Weighted cluster bounds for the pair-hopping model on a two-dimensional net with triangles, pentagons and four sites per cell at n = 1

Spin-½ electrons move on an infinite two-dimensional lattice with sites A, B, C and D in each cell. Each cell's bonds, with the far end's cell offset in brackets, are of five types:
  α: A–B, A–C
  β: A–D
  γ: B–D, C–D
  δ: B–D(1,0), D–C(1,1)
  ζ: D–A(0,1)
Coordination numbers are 4 for A, 3 for B and C, and 6 for D.

  H = Σ_bonds [−t T_ij − W P_ij] + Σ_sites U d_i,

with T_ij = Σ_σ (c†_iσ c_jσ + h.c.), n_i = n_i↑ + n_i↓, d_i = n_i↑ n_i↓ and P_ij = c†_i↑ c†_i↓ c_j↓ c_j↑ + h.c. Here t = 1, W = 0.5 and U = 4. There is n = 1 electron per site, and e is the ground-state energy per site. How well do clusters of 2 to 8 sites bound e from below?

Bounds are rounded outwards (lower ones down, upper ones up), and levels are rounded down unless marked “about”. Unless stated otherwise, gaps and percentages come from the printed numbers.

Single bonds. Sharing each site's terms equally among its bonds writes H − μ Σ n_i, with μ = 2, as a sum of two-site operators h.
  α, 2 per cell (1 = A, 2 = B): h = −T_12 − 0.5 P_12 + d_1 + (4/3) d_2 − 0.5 n_1 − (2/3) n_2. With N = 0 to 4 electrons the lowest levels are 0, −7/12 − (1/12)√145 ≥ −1.5868, −5/6 − (1/3)√37 ≥ −2.8610, −7/12 − (1/12)√145 ≥ −1.5868 and 0.
  β, 1 per cell (1 = A, 2 = D): h = −T_12 − 0.5 P_12 + d_1 + (2/3) d_2 − 0.5 n_1 − (1/3) n_2. The levels are 0, −5/12 − (1/12)√145 ≥ −1.4202, −2/3 − (1/6)√145 ≥ −2.6736, −5/12 − (1/12)√145 ≥ −1.4202 and 0.
  γ, 2 per cell (1 = B, 2 = D): h = −T_12 − 0.5 P_12 + (4/3) d_1 + (2/3) d_2 − (2/3) n_1 − (1/3) n_2. The levels are 0, −0.5 − (1/6)√37 ≥ −1.5138, −0.75 − 0.25√65 ≥ −2.7656, −0.5 − (1/6)√37 ≥ −1.5138 and 0.
  δ, 2 per cell (1 = B, 2 = D): the same h as γ.
  ζ, 1 per cell (1 = D, 2 = A): h = −T_12 − 0.5 P_12 + (2/3) d_1 + d_2 − (1/3) n_1 − 0.5 n_2. The levels are 0, −5/12 − (1/12)√145 ≥ −1.4202, −2/3 − (1/6)√145 ≥ −2.6736, −5/12 − (1/12)√145 ≥ −1.4202 and 0.
A cell has ⟨Σ n_i⟩ = 4, so e ≥ [2 × (−2.861) − 2.6736 + 2 × (−2.7656) + 2 × (−2.7656) − 2.6736 + 2 × 4]/4 = −3.5329.

Upper bounds come from trial states. Uncorrelated sites, filled at random so as to minimize just the on-site terms, have energy 0. A Hartree–Fock state in a doubled cell (local spins up to 0.32, hardly any net spin) gives e ≤ −0.7939. Separate strips holding 7/8 of the bonds, in matrix-product states of bond dimension 120, give e ≤ −0.7932. A gap is the distance from a lower bound to −0.7939, relative to the energy 0.7939 gained over the uncorrelated sites.

Anderson's clusters. Averaging a ground state over the lattice's symmetries keeps its energy and gives equivalent terms equal means. The equivalent sites are B ~ C. So if a cluster operator h has the same total coefficient, for each type of term, as one cell of H − μ Σ n_i, then 4e − 4μ = ⟨h⟩, which is at least the lowest level λ of h over all sectors of particle number and Sᶻ. Each bound has its own best μ, and a cluster's means refer to a mixture of the lowest states of h with the right density. Several clusters (I, II, …) may share h, and then their λ add. In equal sharing, each of them counts once for every symmetric copy that it has per cell. The table gives the lower bound on e when each total is shared equally, and when the shares are optimized. Sites are named by position, so B10 is site B of cell (1,0).
row | sites | shape | bonds | largest sector | equal weights | optimized | gap | seconds
(a) | A00 B00 D00; B00 D10 A11 | triangle; path | 1α 1β 1γ; 1δ 1ζ | 9 | −1.9938 | −1.9233 | 142% | 0.1
(b) | A00 B00 D00 C11; D00 A01 B01 D01 | triangle, one dangling site; triangle, one dangling site | 1α 1β 1γ 1δ; 1α 1β 1γ 1ζ | 36 | −2.1223 | −1.8247 | 130% | 0.3
(c) | A00 B00 D00 D10; D00 A01 B01 D01 | triangle, one dangling site; triangle, one dangling site | 1α 1β 1γ 1δ; 1α 1β 1γ 1ζ | 36 | −1.9297 | −1.5726 | 98% | 0.3
(d) | B00 D10 A11 C11 D11 | triangle, two dangling sites | 1α 1β 1γ 1δ 1ζ | 100 | −1.9203 | −1.8818 | 137% | 0.2
(e) | D00 A01 B01 D01 D11 | triangle, two dangling sites | 1α 1β 1γ 1δ 1ζ | 100 | −1.5784 | −1.5546 | 96% | 0.1
(f) | B00 D10 A11 B11 C11 D11 | two triangles, two dangling sites | 2α 1β 2γ 1δ 1ζ | 400 | −1.6010 | −1.5670 | 97% | 0.3
(g) | D00 A01 B01 C01 D01 D11 | two triangles, two dangling sites | 2α 1β 2γ 1δ 1ζ | 400 | −1.6807 | −1.4718 | 85% | 0.6
(h) | A00 B00 C00 D00 D10 A11 C11 | two triangles, 5-ring | 3α 1β 2γ 2δ 1ζ | 1225 | −1.3927 | −1.3197 | 66% | 2
(i) | D00 D10 A11 B11 C11 D11 D21 | two triangles, three dangling sites | 2α 1β 2γ 2δ 1ζ | 1225 | −1.4564 | −1.4375 | 81% | 0.9
(j) | B01 D10 A11 B11 C11 D11 A12 C22 | two triangles, four dangling sites | 2α 1β 2γ 2δ 2ζ | 4900 | −1.2805 | −1.1105 | 40% | 5
With equal weights (b), (f) and (g) each lose to some smaller cluster.

Number the sites as listed, from 1. Row (a) has bonds α 12, β 13, γ 23 in I and δ 12, ζ 23 in II. Its optimized weights, at μ = 2.57, round to
  h on I = −2 T_12 − T_13 − 2 T_23 − P_12 − 0.5 P_13 − P_23 + 4.03 d_1 + 7 d_2 − 1.21 d_3 − 2.53 n_1 − 4.9 n_2 − 0.31 n_3.
  h on II = −2 T_12 − T_23 − P_12 − 0.5 P_23 − 0.03 d_3 + d_1 + 5.21 d_2 − 0.04 n_3 − 0.24 n_1 − 2.26 n_2.
With 0, 1, 2, … electrons the lowest levels are about 0.00, −6.81, −11.925, −11.926, −11.930, −9.65, −5.66 on I; 0.00, −3.69, −6.043, −6.047, −6.054, −3.21, 1.10 on II. The proved minima give e ≥ [−11.9300 − 6.0540 + 2.57 × 4]/4 = −1.9260. A separate certificate, not shown, has less rounded coefficients, and its own minima over all particle numbers give −1.9233.

Row (e) has bonds α 23, β 24, γ 34, δ 35, ζ 12. Its optimized weights, at μ = 2.23, round to
  h = −2 T_23 − T_24 − 2 T_34 − 2 T_35 − T_12 − P_23 − 0.5 P_24 − P_34 − P_35 − 0.5 P_12 + 4 d_2 + 8 d_3 + 1.28 d_1 + 0.83 d_4 + 1.89 d_5 − 2.23 n_2 − 4.46 n_3 − 0.35 n_1 − 1.21 n_4 − 0.67 n_5.
The levels are about 0.00, −7.01, −12.39, −13.79, −14.75, −15.138, −15.137, −13.58, −11.58, −7.66, −1.84. The proved minimum gives e ≥ [−15.1384 + 2.23 × 4]/4 = −1.5546.

Row (g) has bonds α 23 24, β 25, γ 35 45, δ 36, ζ 12. Its optimized weights, at μ = 2.02, round to
  h = −1.4 T_23 − 0.6 T_24 − T_25 − 1.73 T_35 − 0.27 T_45 − 2 T_36 − T_12 − 0.77 P_23 − 0.23 P_24 − 0.5 P_25 − 0.8 P_35 − 0.2 P_45 − P_36 − 0.5 P_12 + 4 d_2 + 7.93 d_3 + 0.07 d_4 + 1.02 d_1 + 1.31 d_5 + 1.67 d_6 − 2.02 n_2 − 3.85 n_3 − 0.19 n_4 − 0.04 n_1 − 1.19 n_5 − 0.79 n_6.
The levels are about 0.00, −6.08, −10.71, −12.36, −13.59, −13.91, −13.969, −13.960, −13.74, −11.92, −9.55, −5.95, −0.16. The proved minimum gives e ≥ [−13.9686 + 2.02 × 4]/4 ≥ −1.4722. A separate certificate with less rounded coefficients gives −1.4718.

Row (j) has bonds α 34 35, β 36, γ 46 56, δ 16 68, ζ 23 67. In its certificate, at μ = 2.41, h is the sum over rows of the coefficient times the average of the operators.
operators | equal share | mean at equal shares (uncertified) | optimized coefficient, rounded
T_ij on ζ bonds, total −1:
  T_23 | 1/2 | 0.60 | −0.4
  T_67 | 1/2 | 0.44 | −0.6
d_i on A, total 4:
  d_3 | 1/2 | 0.17 | 4.01
  d_7 | 1/2 | 0.03 | −0.01
d_i on B and C, total 8:
  d_1, d_8 | 1/2 | 0.16 | 2.84
  d_4, d_5 | 1/2 | 0.10 | 5.16
d_i on D, total 4:
  d_2 | 1/2 | 0.04 | −0.08
  d_6 | 1/2 | 0.20 | 4.08
P_ij on ζ bonds, total −0.5:
  P_23 | 1/2 | 0.04 | −0.29
  P_67 | 1/2 | 0.02 | −0.21
n_i on A, total −2.41:
  n_3 | 1/2 | 0.93 | −2.43
  n_7 | 1/2 | 1.01 | 0.02
n_i on B and C, total −4.82:
  n_1, n_8 | 1/2 | 1.09 | −1.04
  n_4, n_5 | 1/2 | 0.94 | −3.78
n_i on D, total −2.41:
  n_2 | 1/2 | 1.02 | 0.08
  n_6 | 1/2 | 0.97 | −2.49
The terms that leave no choice add −2(T_34 + T_35)/2 − T_36 − 2(T_46 + T_56)/2 − 2(T_16 + T_68)/2 − (P_34 + P_35)/2 − 0.5 P_36 − (P_46 + P_56)/2 − (P_16 + P_68)/2.
The levels are about 0.00, −5.03, −9.53, −11.13, −12.60, −13.81, −14.070, −14.081, −14.082, −14.082, −13.98, −13.82, −13.14, −11.67, −9.27, −6.62, −3.28. The proved minimum gives e ≥ [−14.0823 + 2.41 × 4]/4 ≥ −1.1106. A separate certificate with less rounded coefficients gives −1.1105. Equal weights let ⟨T_23⟩ exceed ⟨T_67⟩ by 0.16, and the optimum brings both to about 0.77.

Reweighting (j) gains 0.1700, or 35% of its gap at equal weights. By the unrounded bounds of separate runs, reweighting only d_i gives 23% of that gain, only n_i gives 18%, only T_ij gives 1% and only P_ij gives 1%. Reweighting all but d_i gives 19%, all but n_i gives 24%, all but T_ij gives 99% and all but P_ij gives over 99%.

The gap 0.3166 of (j) splits among the terms of H by the difference of their uncertified means:
term | coefficient per site | mean in the bound | in the best trial state | part of the gap
T_ij on α bonds | −0.5 | 1.0177 | 0.8761 | 0.071
T_ij on β bonds | −0.25 | 0.3755 | 0.6902 | −0.079
T_ij on γ bonds | −0.5 | 0.5365 | 0.3426 | 0.097
T_ij on δ bonds | −0.5 | 1.0650 | 0.9212 | 0.072
d_i on A | 1 | 0.1426 | 0.1617 | 0.019
d_i on B and C | 2 | 0.1041 | 0.1626 | 0.117
d_i on D | 1 | 0.2086 | 0.2199 | 0.011
P_ij on γ bonds | −0.25 | 0.0358 | 0.0136 | 0.006
Five smaller terms, not listed, make up 0.003.

Result: −1.1105 ≤ e ≤ −0.7939, a gap of 40%. The lower bound comes from the separate certificate for row (j).